Nine neutrons in the 0h11/2 shell with an attraction in J = 8 pairs alone: bounds on the lowest I = 9/2 level

Nine neutrons occupy one j = 11/2 orbit, a finite basis of 12 states. In MeV,
H = −n₈,
where n_J counts the pairs of angular momentum J = 0, 2, …, 10. The lowest level thus has as many J = 8 pairs as its quantum numbers permit. Bound E, the lowest of the two levels with total spin I = 9/2.

After allowing for any numerical error, bounds are rounded outwards (lower ones down, upper ones up). Gaps and percentages come from the printed numbers.

⟨H⟩ depends only on the mean n_J ≥ 0, so minimizing it under any conditions that every state obeys bounds E from below. There are 9·8/2 = 36 pairs, so E ≥ 36·(−1) = −36. Written as a sum over pairs, I² fixes X = 6 n₂ + 20 n₄ + 42 n₆ + 72 n₈ + 110 n₁₀ at I(I + 1) + 9·7·j(j + 1) = 99/4 + 9009/4 = 2277. These sum rules give −31.63, at n₀ = 35/8 and n₈ = 253/8.

The square of the rank-k multipole operator (k = 2, …, 11) can't be negative. Recoupled into pairs, it is G_k = 9 + 2 Σ R_k(J) n_J ≥ 0, with R_k(J) = −12{11/2 11/2 J; 11/2 11/2 k} (a 6j symbol). The three holes form pairs too. In a channel of w = 2J + 1 states, reordering the operators counts h_J = n_J + w(1 − 2·9/12) ≥ 0 of them, so n₀ ≥ 1/2, n₂ ≥ 5/2, n₄ ≥ 9/2, n₆ ≥ 13/2, n₈ ≥ 17/2 and n₁₀ ≥ 21/2. With v particles unpaired (the seniority), the quasi-spin Casimir gives n₀ = (9 − v)(5 − v)/24. Only v = 3 occurs here, so n₀ = 1/2.

Of these 17 inequalities the minimum violates nine. Each step imposes the violated one that raises the bound most. Only the closest runners-up are named, and bounds come from the unrounded minima.
1. Imposing n₁₀ ≥ 21/2 gives E ≥ −15.59, at n₀ = 119/12, n₈ = 187/12 and n₁₀ = 21/2. In its place, G₇ (which was −25) would give −20.24, G₂ (which was −15) would give −22.76 and n₆ ≥ 13/2 would give −27.84.
2. Imposing n₆ ≥ 13/2 gives E ≥ −11.80, at n₀ = 173/24, n₆ = 13/2, n₈ = 283/24 and n₁₀ = 21/2. In its place, G₃ (which was −21) would give −12.42, G₁₁ (which was −11) would give −13.21 and n₄ ≥ 9/2 would give −14.34.
3. G₃ = 9 − (6006 n₀ + 3198 n₂ − 1058 n₄ − 2730 n₆ + 294 n₈ + 2574 n₁₀)/3003 is −9.66 there. Imposing G₃ ≥ 0 gives E ≥ −10.52, at n₂ ≈ 5.55, n₄ ≈ 2.93, n₆ = 13/2, n₈ ≈ 10.51 and n₁₀ = 21/2. In its place, n₄ ≥ 9/2 would give −10.55.
4. Imposing n₄ ≥ 9/2 gives E ≥ −10.39, at n₀ ≈ 2.24, n₂ ≈ 1.87, n₄ = 9/2, n₆ = 13/2, n₈ ≈ 10.39 and n₁₀ = 21/2. In its place, G₈ (which was −3.3) would give −10.47.
5. Imposing n₀ ≤ 1/2 gives E ≥ −10.23, at n₀ = 1/2, n₂ = 83/22, n₄ = 9/2, n₆ = 13/2, n₈ = 225/22 and n₁₀ = 21/2. In its place, G₇ (which was −2.5) would give −10.32.
Now all 17 hold, and G₃ is no longer tight. The linear program's multipliers give a certificate, in which no term after the first is negative in this sector. Using Σ n_J = 36,
H = −225/22 + (52/33) h₁₀ + (6/11) h₆ + (7/33) h₄ + (1/11) (1/2 − n₀) − (1/66) (X − 2277) ≥ −225/22.
Leaving out one group at a time, the linear program falls to −13.30 without the hole pairs and to −10.32 without seniority, and can spare the even-rank G_k or the odd-rank G_k.

Trial states in this sector bound E from above. One of greatest G₂, with n_J ≈ 0.50, 3.85, 5.11, 6.54, 8.50, 11.50, gives E ≤ −8.50. The best I = 9/2 vector in 12 determinants (20 ms), with n_J ≈ 0.50, 2.57, 4.99, 8.30, 9.14, 10.50, gives E ≤ −9.14. The best vector's excess of 1.09 MeV over −10.23 comes from the certificate's terms (multiplier times value in the unrounded state), led by (6/11)·1.80 for h₆ (90%) and (7/33)·0.488 for h₄ (9%). The other 1% is rounding.

For O of the form a†a†a† (T1) or a†a†a (T2), the three-body terms of O†O + OO† ≥ 0 cancel, which leaves 28 matrix conditions on the n_J, of size ≤ 6. Step 5 violates two, above all T2 at rank 21/2. With all 28, a minimum (uncertified) has n_J ≈ 0.50, 3.73, 4.55, 6.50, 10.22, 10.50.
conditions | E ≥ | gap | time
sum rules | −31.63 | 2249% | <1 ms
linear program | −10.23 | 109% | <1 ms
+ T1 | −10.23 | 109% | 10 ms
+ T2 | −10.22 | 108% | 30 ms
Gaps to the upper bound are shares of the 1 MeV spread of the pair energies. So −10.22 ≤ E ≤ −9.14 MeV, with the lower bound from the T2 row, whose own certificate isn't printed.

Nearby spins have these numbers of levels, two lower bounds and upper bound.
I | levels | linear program | + T1, T2 | E ≤
3/2 | 1 | −9.91 | −9.87 | −8.49
5/2 | 1 | −9.99 | −9.95 | −9.47
7/2 | 1 | −10.10 | −10.07 | −9.62
9/2 | 2 | −10.23 | −10.22 | −9.14
11/2 | 2 | −10.47 | −10.46 | −10.18
13/2 | 1 | −10.60 | −10.60 | −8.52
15/2 | 2 | −10.82 | −10.82 | −10.51
17/2 | 1 | −11.08 | −11.06 | −8.91
The ground state lies at or below −10.51. Run on all 12 possible spins, listed or not, the linear program leaves 13/2 ≤ I ≤ 23/2 for it, the least bound among the rest being −10.47 at I = 11/2. Adding T1 and T2 leaves 13/2 ≤ I ≤ 21/2, the least bound among the rest being −10.48 at I = 23/2.